22 electrons in a two-dimensional parabolic dot

N = 22 electrons have H = Σ½(pᵢ² + rᵢ²) + ΣV(rᵢⱼ) on ℝ², in oscillator units, with V = 2/r for each of 231 pair distances r. The ratio of the oscillator length to the effective Bohr radius is thus 2. E is the ground-state energy.

Bounds are rounded outwards (lower ones down, upper ones up), and the constants in the Onsager bound in the safe direction. Gaps come from the printed numbers.

Filling shells gives 2 × 1 + 4 × 2 + 6 × 3 + 8 × 4 + 2 × 5 = 70 for V = 0, of which 69 is internal. Keeping fractions x of the internal kinetic energy and y of the trap leaves 69√(xy).

Tangent: convexity in r² gives 1/r ≥ 3/(2 × 3.8) − r²/(2 × 3.8³). Over 231 pairs that uses 22 × 2/3.8³ = 0.80187 of the trap, so E ≥ 1 + 69√0.19813 + 693/3.8, at least 214.08.

Pairs: give them 0.3 of the kinetic energy and 0.86 of the trap, as 0.6p²/22 + 0.86r²/44 + 2/r each. Its levels are certified to be at least 0.8479 if even and 0.8500 if odd, and the Young diagram [2¹¹] allows the most even pairs, (231 − 99)/2 = 66. So E ≥ 1 + 69√(0.7 × 0.14) + 66 × 0.8479 + 165 × 0.8500 ≥ 218.81. Giving them everything, as Hall and Post do, yields 216.62.

Onsager: centre a countercharge 22 on the centre of mass, ρ = 0, with surface density ∝ √(5² − ρ²). In the plane its potential is at least 16.5π(1 − ρ²/50)/5, and its self-energy is 145.2π/5. Spreading each electron on a sphere of radius 5/√66 costs at most √66/5. As field energy is positive, ΣV + 0.82939 × ½Σρᵢ² ≥ 2 × (136.847 − 35.746) up to rounding, so E ≥ 1 + 69√0.17061 + 202.202, at least 231.70.

From above, average the C(10, 2) determinants of least quanta at internal frequency Ω. By relative quanta q, with 1/r in units of √(πΩ/2):
q | pairs | ⟨1/r⟩ | product
0 | 2867/128 | 1 | 22.398
1 | 949/12 | 1/2 | 39.542
2 | 1205/48 | 1/2 | 12.552
3 | 951/16 | 3/8 | 22.289
4 | 895/64 | 3/8 | 5.244
5 | 195/8 | 5/16 | 7.617
6 | 91/24 | 5/16 | 1.185
7 | 133/48 | 35/128 | 0.758
8 | 7/128 | 35/128 | 0.015
The sum is 111.600, so the energy is 1 + 34.5(Ω + 1/Ω) + 279.740√Ω, and Ω = 0.36 gives E ≤ 277.10.

Relative to the shift 277.10 − 70, the gaps are 30% for the tangent, 28% for pairs and 22% for Onsager, so 231.70 ≤ E ≤ 277.10.

For other N:
N | free | tangent point | tangent bound | radius | Onsager | Ω | upper
11 | 25 | 3.1 | 66.49 | 4.1 | 65.56 | 0.41 | 84.60
21 | 65 | 3.75 | 197.87 | 4.95 | 213.01 | 0.36 | 255.81
23 | 75 | 3.85 | 230.73 | 5.1 | 251.00 | 0.36 | 298.99
44 | 196 | 4.7 | 680.95 | 6.2 | 791.12 | 0.32 | 896.52